Heat-bath dynamics of sequences of 3 letters with forbidden neighbours

Each site of an infinite chain holds one of a, b, c. There may be no string bb, cb or cc. A configuration's weight has a factor 3 for each b and 3 for each c. At rate 1 each site is redrawn given all the others. Bound the generator's gap Δ in equilibrium.

All bounds are rounded outwards (lower ones down, upper ones up). The percentage width comes from the printed bounds, as does the percentage after “at least”, which is rounded down.

Minus the generator is H = Σhᵢ, with projectors hᵢ = 1 − (conditional average over site i). In each context, with a dot for that site, the odds of a:b:c are
1:3:3 in a·a
1:3:0 in a·c
1:0:3 in b·a
Elsewhere its value is forced.
The moves connect all fillings of 2 or more sites, so only constants are invariant.

Path coupling gives Δ ≥ κ if a one-site difference between two copies always heals faster, by κ, than it spreads. The same update rule extends to forbidden configurations, so the copies may pass through those. The difference heals at rate 1, and spreads at the total variation by which it shifts a neighbour's law. When the site beyond is a, b, c, that is:
difference | left | right | worst total
a/b | 6/7, 3/4, 0 | 3/7, 0, 3/4 | 45/28
a/c | 3/7, 3/4, 0 | 6/7, 0, 3/4 | 45/28
b/c | 3/4, 0, 0 | 3/4, 0, 0 | 3/2
So κ = 1 − 45/28 = −17/28, which fails.

H² is H plus anticommutators, and only nearby ones can be negative. They obey {hᵢ,hⱼ} ≥ −c(hᵢ + hⱼ), with c the largest canonical correlation below 1 between the two sites, given the rest. The leading cases, one for each nonzero value:
context | joint weights | c²
a··a | [[1,3,3], [3,0,9], [3,0,0]] | 784x² − 513x + 81 = 0, x = 0.388
a··c | [[1,3,0], [3,0,0], [3,0,0]] | 9/14
b··c | [[1,3,0], [0,0,0], [3,0,0]] | 9²/(4·3·4·3) = 9/16
So c ≤ 0.802: H² ≥ (1 − 2c)H has coefficient −0.604 and fails.

The transfer matrix on a, b, c is [[1,3,3], [1,0,3], [1,0,0]]. From x³ − x² − 6x − 9 = 0 its top eigenvalue is 3.473, with left vector (1, 0.8637, 1.610) and right (1, 0.5366, 0.2879). Unrounded, these give P(aa) = 0.149, P(ab) = 0.241, P(ac) = 0.129, P(ba) = 0.129, P(bc) = 0.111, P(ca) = 0.241.

Upper bounds. A test function Σₓe^(ikx)uₓ gives Δ ≤ f/S, its Dirichlet form over its variance, per site. Below, [w] is 1 where the string w occurs and 0 elsewhere. For u = [a] at k = π, f sums probability × rate × |change|² over one direction of each move that contributes: (b→a)a 0.1291 × 1/7 × 1; (b→a)c 0.1115 × 1/4 × 1; a(c→a) 0.1291 × 1/7 × 1; b(c→a) 0.1115 × 1/4 × 1. S is the Fourier sum of the covariances at all distances, and both come from unrounded values. The best few distinct bounds from each length of string, with k the best multiple of π/2 or π/3 for each u:
u | mean | covariance at distance 0, 1, … | k | S | f | Δ ≤
[a] | 0.519 | 0.250, −0.120, 0.0318 | π | 0.513 | 0.0926 | 0.181
[b] | 0.241 | 0.183, −0.0578, 0.00196 | 2π/3 | 0.2634 | 0.1016 | 0.386
[a] − [b] | 0.278 | 0.682, −0.298, 0.0655 | π | 1.284 | 0.2868 | 0.224
[b] − [c] | 0 | 0.481, −0.111, −0.0239 | 2π/3 | 0.712 | 0.314 | 0.442
[ab] | 0.241 | 0.183, −0.0578, 0.00196 | 2π/3 | 0.2634 | 0.1016 | 0.386
[bc] | 0.111 | 0.0990, −0.0124, −0.0124 | 2π/3 | 0.151 | 0.0557 | 0.369
[aba] | 0.129 | 0.112, −0.0167, 0.0154 | π | 0.1929 | 0.1016 | 0.527
[abc] | 0.111 | 0.0990, −0.0124, −0.0124 | 2π/3 | 0.151 | 0.0557 | 0.369
Optimizing u on 2, 3, 4, 5, 6 sites (3, 7, 15, 32, 69 parameters, 0.06 s) gives Δ ≤ 0.154, 0.1313, 0.1300, 0.12960, 0.12949 at k = 13π/16.

Lower bounds. Let εₘ be the least nonzero level of m consecutive terms with the worst fixed boundary. Terms more than 1 apart commute, so their products are ≥ 0, and ‖h‖ ≤ 1. Squaring the block and adding its translates, as Knabe did, then gives Δ ≥ (mεₘ − 1)/(m − 1), which no length below makes positive. Gosset and Mozgunov's weights j(m + 1 − j) on the terms give (ε₇ − 1/12) at m = 7. A semidefinite program also finds a γ for which H² − γH splits into positive m-term pieces and positive distant products, so Δ ≥ γ.
m | largest matrix | εₘ ≥ | that boundary | Gosset–Mozgunov | unknowns in the program | γ | seconds
2 | 6 | 0.1982 | a…c | none | 5 | fails (≈ −0.35) | 0.02
3 | 13 | 0.1210 | b…c | none | 38 | 0.0612 | 0.04
4 | 28 | 0.1346 | a…c | none | 210 | 0.111 | 0.08
5 | 60 | 0.1346 | b…b | none | 1041 | 0.1262 | 0.5
6 | 129 | 0.1382 | a…c | 0.0322 | 4964 | 0.12866 | 21
7 | 277 | 0.1364 | b…c | 0.0530 | – | not run | 0.2

So 0.12866 ≤ Δ ≤ 0.12949, a width of 0.64% of the upper bound. The level ε₇ exceeds Δ by at least 5.3%.